The Hartree–Fock weight in cis-HBOH, from energy moments

HBOH is a chain H–B–O–H′ with dihedral angle τ (0° is cis), with z pointing from B to O and H in the yz plane on the +y side. It has B–H = 1.22 Å, B–O = 1.33 Å, O–H′ = 0.97 Å, ∠HBO = 126°, ∠H′OB = 116° and τ = 0°. Ĥ is the Coulomb Hamiltonian of 7 electrons (8 more are frozen) in 8 orbitals: 5a′² 1a″² 6a′² 7a′¹ of Hartree–Fock (ROHF) in cc-pVDZ, and the 4 virtual combinations closest to the STO-3G space. Its rounded integrals define a finite-basis problem, not the continuum one. Energies are in mEh, with totals counted from E(ROHF) = −100.691 Eh. The spin-averaged Fock levels are 5a′ −647 (55% on O), 1a″ −554 (87% on O), 6a′ −534 (37% on O), 7a′ −89 (92% on B), 2a″ 263 (88% on B), 8a′ 511 (56% on H′), 9a′ 630 (57% on B) and 10a′ 800 (59% on B). Percentages are uncertified weights of orbitals on atoms and, below, of vectors in excitations i → a of the ROHF determinant (only the largest are listed).

ψ is the lowest of 1204 ²A′ states (in Cs), with energy E₀. Bound w = |⟨Φ|ψ⟩|², for the ROHF determinant Φ, from its Lanczos coefficients a_k (diagonal) and b_k, which encode its energy moments, and a sharp floor under the second level. Bounds are rounded outwards. Widths are taken from the printed bounds; other table entries, intermediate steps and diagnostics use unrounded values.

As exceptions, (V/D)², the share of the variance and the share of the slack come from the printed numbers.

The second ²A′ level (88% 6a′ → 7a′), rounded down, is β = 289. A verified Cholesky factorization of Ĥ − β plus a rank-one term proves that only ψ lies below it (this step needs the whole matrix, and is not timed below). So w is Φ's whole weight below 289. These are the heaviest excitations in ψ, each with the norm V and mean energy D of its part of ĤΦ, and the first-order weight (V/D)² (all uncertified):
excitation | coupling V | energy D | (V/D)² | weight in ψ
1a″² → 2a″² | 74 | 1355 | 0.0030 | 0.0034
1a″ → 2a″ | 12 | 448 | 0.00072 | 0.0027
6a′² → 9a′² | 77 | 1637 | 0.0022 | 0.0022
1a″ 6a′ → 2a″ 10a′ | 53 | 1537 | 0.0012 | 0.0013
1a″ 6a′ → 2a″ 9a′ | 48 | 1458 | 0.0011 | 0.0012

Their V² make up 36% of the variance, b₁² = 216.52². With a₁ = 0, Cantelli's inequality gives w ≥ 289²/(289² + 216.52²) ≈ 0.640. Next, a₂ = 1649.33, so the Ritz values are 824.665 ∓ √(824.665² + 216.52²) = −27.95 and 1677.28. As E₀ is below the first, averaging (Ĥ − 1677.28)² in Φ gives w ≤ (216.52² + 1677.28²)/1705.23² ≈ 0.984 (Gauss). For the other side, the pivots of the Lanczos matrix minus β start from d₁ = −289, with d₂ = 1649.33 − 289 + 216.52²/289 = 1522.5. Closing the chain with a* = β + b₂²/d₂ = 289 + 576.53²/1522.5 = 507.3 makes β an eigenvalue, with the levels −43.1, 289 and 1910.7 (Gauss–Radau) and the lowest eigenvector (1, −0.1989, 0.2084). No spectrum with these moments has less weight below β (Chebyshev–Markov–Stieltjes), so w ≥ 1/(1 + 0.1989² + 0.2084²) ≈ 0.923.

Repeating this for 10 steps (6 ms to find a_k and b_k), the lowest levels also enclose E₀ (Lehmann, Ritz). The last column uses the uncertified w = 0.97468:
k | a_k | b_k | d_k | a* | E₀ ≥ | E₀ ≤ | w ≥ | w ≤ | width/(1 − w)
1 | 0 | 217 | −289 | 127 | −162.3 | 0 | 0.640 | 1 | 14
2 | 1649 | 577 | 1523 | 507 | −43.1 | −27.9 | 0.923 | 0.984 | 2.4
3 | 2619 | 1379 | 2112 | 1189 | −34.0 | −30.1 | 0.961 | 0.981 | 0.79
4 | 3046 | 1706 | 1857 | 1856 | −32.5 | −30.9 | 0.9694 | 0.9782 | 0.35
5 | 3599 | 1696 | 1742 | 1939 | −31.95 | −31.30 | 0.9721 | 0.9766 | 0.18
6 | 3753 | 1668 | 1813 | 1823 | −31.76 | −31.49 | 0.9734 | 0.9757 | 0.091
7 | 3670 | 1628 | 1847 | 1725 | −31.68 | −31.57 | 0.9740 | 0.9751 | 0.043
8 | 3636 | 1526 | 1911 | 1508 | −31.640 | −31.600 | 0.97443 | 0.97486 | 0.017
9 | 3236 | 1470 | 1728 | 1539 | −31.626 | −31.611 | 0.97457 | 0.97476 | 0.0075
10 | 3235 | 1496 | 1696 | 1609 | −31.6211 | −31.6153 | 0.974637 | 0.974714 | 0.0030

At k = 3, 68% of the slack is in the lower bound, whose spectrum puts 0.023 at 289. The true second level has 0.00031, and the heaviest excited levels have 0.0035 at 381 (90% 1a″ → 2a″), 0.00075 at 456 (70% 1a″ → 2a″) and 0.00078 at 1591 (5.6% 6a′² → 9a′ 10a′), uncertified. Lowering β to 129 or 33 would leave w ≥ 0.920 or 0.716. Knowing E₀ = −31.62 would give Eckart's w ≥ 289/320.62 ≈ 0.901, and Gordon's w ≤ 1/(1 + (31.62/216.52)²) ≈ 0.980, and then [0.9682, 0.9768] at k = 2, [0.9727, 0.9756] at k = 3 and [0.9738, 0.9750] at k = 4.

Varying B–O, with new orbitals each time:
B–O | b₁ | a₂ | b₂ | β | w ≥ (Cantelli) | w at k = 2 | w later | heaviest excitation
1.20 Å | 224 | 1724 | 619 | 295 | 0.634 | [0.919, 0.984] | [0.9731, 0.9772] at k = 5 | 0.42% 1a″² → 2a″²
1.33 Å | 217 | 1649 | 577 | 289 | 0.640 | [0.923, 0.984] | [0.9721, 0.9766] at k = 5 | 0.34% 1a″² → 2a″²
1.60 Å | 208 | 1575 | 571 | 249 | 0.589 | [0.908, 0.984] | [0.9674, 0.9722] at k = 6 | 0.60% 6a′ 1a″ → 2a″ 8a′
1.80 Å | 223 | 1572 | 608 | 185 | 0.408 | [0.840, 0.982] | [0.9556, 0.9604] at k = 8 | 0.95% 1a″ → 2a″
2.10 Å | 235 | 1381 | 617 | 84 | 0.112 | [0.568, 0.974] | [0.9278, 0.9320] at k = 12 | 1.9% 6a′² → 8a′²